Quantum bond vibrations in a C₃₀H₁₈⁻ skeleton with seven six-membered rings

In a Su–Schrieffer–Heeger model without Coulomb terms, 31 π electrons in all, each of spin ½, move on 30 carbon atoms, bonded along 1–2–3–4–5–6–7–8–9–10–11–12–13–14–15–16–17–18–1, 3–16, 6–15, 7–12, 9–22–23–24–25–26–27–28–29–30–25, 10–19–20–21–22, 21–26. The one-electron matrix h has −t on each of the 36 bonds, and each t is the coordinate of its own untruncated oscillator, with the potential (t − 1)²/κ and the quantum ω. In units of an unstrained bond's hopping, κ = 0.8 and ω = 0.1. Enclose the ground energy E, counted from the free oscillators' zero-point energy.

Bounds are rounded outwards (lower ones down, upper ones up), and both terms of a bond's energy are rounded so as to lower it. The tables' gaps come from the printed numbers.

At t = 1, det(x + h) = (x⁷ + 2x⁶ − 6x⁵ − 11x⁴ + 9x³ + 15x² − 4x − 5)(x⁷ − 2x⁶ − 6x⁵ + 11x⁴ + 9x³ − 15x² − 4x + 5)(x¹⁶ − 20x¹⁴ + 158x¹² − 639x¹⁰ + 1435x⁸ − 1805x⁶ + 1210x⁴ − 377x² + 36). The occupied Hückel levels are −2.561, −2.435, −2.206, −1.951, −1.649, −1.529, −1.516, −1.327, −1.306, −1.142, −0.946, −0.835, −0.769, −0.605, −0.402, 0.402, the last singly, which before rounding give −41.958. A Lewis structure that doubles 1–18, 2–3, 4–5, 6–15, 7–8, 9–22, 10–19, 11–12, 13–14, 16–17, 20–21, 23–24, 25–30, 26–27, at t = 1.8, gives E ≤ −14·2.8 = −39.2.

At any geometry the electrons' energy is at least −tr|X| + μ, with X = h − μ, and tr|X| ≤ tr(A + XA⁻¹X)/2 for every matrix A > 0. That is quadratic in the t's, so H lies above a set of softened harmonic oscillators. For μ = 0 and a diagonal A, each atom adds −A/2. A bond gains −ct², with c the mean of 1/A on its two atoms, and its ground energy is −c/(1 − κc) + (ω/2)(√(1 − κc) − 1).
A = 2.4, as in McClelland's bound, gives E ≥ −30·1.2 − 36(0.625 + 0.0092) = −58.8312. Better, take A = 2.2 on the 18 atoms with two bonds and 2.6 on the twelve atoms with three bonds:
ten bonds of type 2–2: c = 5/11, 1 − κc = 7/11, energy −0.7143 − 0.0102
16 bonds of type 2–3: c = 60/143, 1 − κc = 95/143, energy −0.6316 − 0.0093
ten bonds of type 3–3: c = 5/13, 1 − κc = 9/13, energy −0.5556 − 0.0084
So E ≥ −(18·2.2 + 12·2.6)/2 − 10·0.7245 − 16·0.6409 − 10·0.564 = −58.5394.

From above, relaxing the bonds to t = 1 + κp, with p the bond order, moves the levels to −3.69, −3.52, −3.22, −2.87, −2.46, −2.29, −2.27, −1.96, −1.88, −1.67, −1.43, −1.29, −1.14, −0.97, −0.64, 0.64, at an elastic cost of 10.002. From the unrounded levels, that determinant gives E ≤ −51.934, and mixing in states with one phonon and one electron–hole pair gives E ≤ −52.067 (60 ms). The tables give upper minus lower bound relative to the upper bound's gain over Hückel, here 10.109. The choice A = |X|, with μ at the Fermi level, makes the inequality exact at one geometry, but here μ lies on the half-filled level, so |X| is singular. The first two rows are worked above, and the last bound is a separate certificate with a full matrix A.
A | E ≥ | gap
a number | −58.8312 | 67%
by number of bonds | −58.5394 | 64%
optimized (70 ms) | −52.729 | 6.5%

The optimized A leaves frequencies of 0.45 to 0.82 times ω. Against the determinant it loses 0.795, 24% of that in the potential's minimum and 76% in zero-point energy, while the phonon admixture gains 0.133. Uncertified:
bonds | relaxed t | mean t in the lower bound
1–2, 29–30 | 1.57 | 1.57
1–18, 28–29 | 1.49 | 1.48
2–3, 25–30 | 1.46 | 1.45
3–4, 24–25 | 1.38 | 1.39
3–16, 25–26 | 1.45 | 1.44
4–5, 23–24 | 1.62 | 1.60
5–6, 22–23 | 1.42 | 1.42
6–7, 9–22 | 1.38 | 1.36
6–15, 21–22 | 1.44 | 1.45
7–8, 8–9 | 1.48 | 1.49
7–12, 9–10 | 1.41 | 1.40
10–11, 11–12 | 1.47 | 1.48
10–19, 12–13 | 1.41 | 1.39
13–14, 19–20 | 1.58 | 1.59
14–15, 20–21 | 1.45 | 1.42
15–16, 21–26 | 1.36 | 1.36
16–17, 26–27 | 1.47 | 1.46
17–18, 27–28 | 1.57 | 1.56

one change | range of relaxed t | E ≥, optimized A | E ≤ | gap
ω = 0.03 | as above | −52.266 | −51.977 | 2.9%
ω = 0.3 | as above | −53.815 | −52.283 | 15%
ω = 0.5 | as above | −54.783 | −52.460 | 22%
ω = 1 | as above | −57.004 | −52.806 | 39%
κ = 0.1 | 1.05 to 1.07 | −43.363 | −43.225 | 11%
κ = 0.2 | 1.09 to 1.15 | −44.720 | −44.491 | 9.0%
κ = 0.3 | 1.14 to 1.22 | −46.066 | −45.756 | 8.2%
κ = 1.2 | 1.52 to 1.94 | −58.031 | −57.113 | 6.1%
κ = 1.5 | 1.64 to 2.20 | −62.011 | −60.901 | 5.9%